Consistent marginals for the spin-(3/2, ½) Ising chain with a field along z

Each cell n ∈ ℤ has spins aₙ and bₙ of lengths 3/2 and ½ (ħ = 1), and

H = Σₙ [aˣₙbˣₙ + bˣₙaˣₙ₊₁ − 0.75 (aᶻₙ + bᶻₙ)].

Bound the ground-state energy per cell, e, by requiring a cluster's density matrix to look translation invariant.

Gaps and percentages come from the printed, rounded numbers, unless stated otherwise.

On the consecutive sites a₁, b₁, a₂, b₂, a₃ (written a₁…a₃), sharing each term equally among its copies gives

K = (1/2) (aˣ₁bˣ₁ + aˣ₂bˣ₂ + bˣ₁aˣ₂ + bˣ₂aˣ₃) − (1/4) (aᶻ₁ + aᶻ₂ + aᶻ₃) − (3/8) (bᶻ₁ + bᶻ₂),

whose translates add up to H. The sectors of K begin at −1.9670 for even parity of the number of steps down from all spins up and −1.960 for odd. So e ≥ −1.9670 (bounds are verified and rounded outwards). Averaged over translations, the true state has the same reduced density matrix (marginal) on a₁b₁a₂ and a₂b₂a₃, and minimizing ⟨K⟩ under that condition raises the bound to −1.9417. To see what matters, each row below requires one more operator to have the same mean on all its copies in the cluster. Each was picked for its gain and simplicity, from up to 13 tried at that step.

operator | copies' means in the previous optimal density matrix | e ≥ | part of the full gain so far | lost if only this row is dropped (from unrounded values)
aᶻₙ | 1.12, 0.76, 1.12 | −1.9434 | 93% | 5%
aʸₙbʸₙ | 0.060, 0.044 | −1.9431 | 94% | 2%
(aˣₙ)² | 1.630, 1.615, 1.628 | −1.9429 | 95% | 3%
(aᶻₙ)² | 1.396, 1.405, 1.399 | −1.9424 | 97% | 3%
bʸₙaʸₙ₊₁ | 0.038, 0.059 | −1.9420 | 99% | 2%

The multipliers of these conditions add terms that cancel between translates. Rounded, they give the certificate

K′ = 0.5 aˣ₁bˣ₁ + 0.5 aˣ₂bˣ₂ + 0.5 bˣ₁aˣ₂ + 0.5 bˣ₂aˣ₃ − 0.01 aᶻ₁ − 0.73 aᶻ₂ − 0.01 aᶻ₃ − 0.375 bᶻ₁ − 0.375 bᶻ₂ + 0.04 aʸ₁bʸ₁ − 0.04 aʸ₂bʸ₂ + 0.09 (aˣ₁)² − 0.18 (aˣ₂)² + 0.09 (aˣ₃)² − 0.05 (aᶻ₁)² + 0.1 (aᶻ₂)² − 0.05 (aᶻ₃)² − 0.04 bʸ₁aʸ₂ + 0.04 bʸ₂aʸ₃.

The sectors of K′ begin at −1.94233 for even parity and −1.937 for odd. So e ≥ −1.9424. The last row's −1.9420 uses the multipliers before rounding, and the full −1.9417 uses all the conditions, in separate certificates.

Matrix-product states of bond dimension χ give e ≤ −1.9384 (χ = 2) and −1.9385 (χ = 4 to 32). The best product state found has −1.93271, so the correlation energy is about 0.00579. The table's three lower bounds impose no condition, equal means for the terms of H, and equal marginals. The gap from the third to −1.9385 is given relative to the correlation energy.

best cluster tried of each length | states | no condition | terms of H | marginals | gap | time
a₁b₁a₂ | 32 | −1.959 | −1.959 | −1.959 | 354% | 0.03 s
a₁…b₂ | 64 | −2.018 | −1.9471 | −1.9471 | 149% | 0.04 s
a₁…a₃ | 256 | −1.9670 | −1.9422 | −1.9417 | 55% | 0.5 s
a₁…b₃ | 512 | −1.983 | −1.9405 | −1.9402 | 29% | 3 s

Hence −1.9402 ≤ e ≤ −1.9385. The lower bound comes from the marginals on a₁…b₃, by a separate certificate that is not printed. On a₁…b₃, operators outside H close 15% of the gap left at −1.9405.

uncertified mean | optimum on 5 spins | on 6 | trial state
aˣₙbˣₙ | −0.541 | −0.545 | −0.551
bˣₙaˣₙ₊₁ | −0.541 | −0.545 | −0.551
aᶻₙ | 0.969 | 0.959 | 0.947
bᶻₙ | 0.177 | 0.174 | 0.167
aʸₙbʸₙ | 0.044 | 0.039 | 0.031
(aˣₙ)² | 1.630 | 1.639 | 1.652
(aᶻₙ)² | 1.391 | 1.375 | 1.354
bʸₙaʸₙ₊₁ | 0.044 | 0.039 | 0.031

The optimum has entropy under 0.01 bits on a₁…a₃ but 1.01 on a₁b₁a₂, a drop that no translation-invariant state can have. On a₁…b₃ the drop is 1.0 bits.

With coefficient g on O = aᶻₙ + bᶻₙ, equal marginals within a₁…a₃ and freshly optimized trial states with χ ≤ 16 give:

g | e ≥ | e ≤ | product state | gap | ⟨O⟩ at the optimum | in the trial state
−0.375 | −1.614770 | −1.614764 | −1.614468 | 2.0% | 0.600 | 0.600
−0.75 | −1.9417 | −1.9385 | −1.93271 | 55% | 1.146 | 1.114
−1.125 | −2.477 | −2.459 | −2.411 | 38% | 1.666 | 1.703
−1.5 | −3.1464 | −3.1401 | −3.0233 | 5.4% | 1.866 | 1.883
−2.25 | −4.5886 | −4.5874 | −4.5000 | 1.4% | 1.955 | 1.957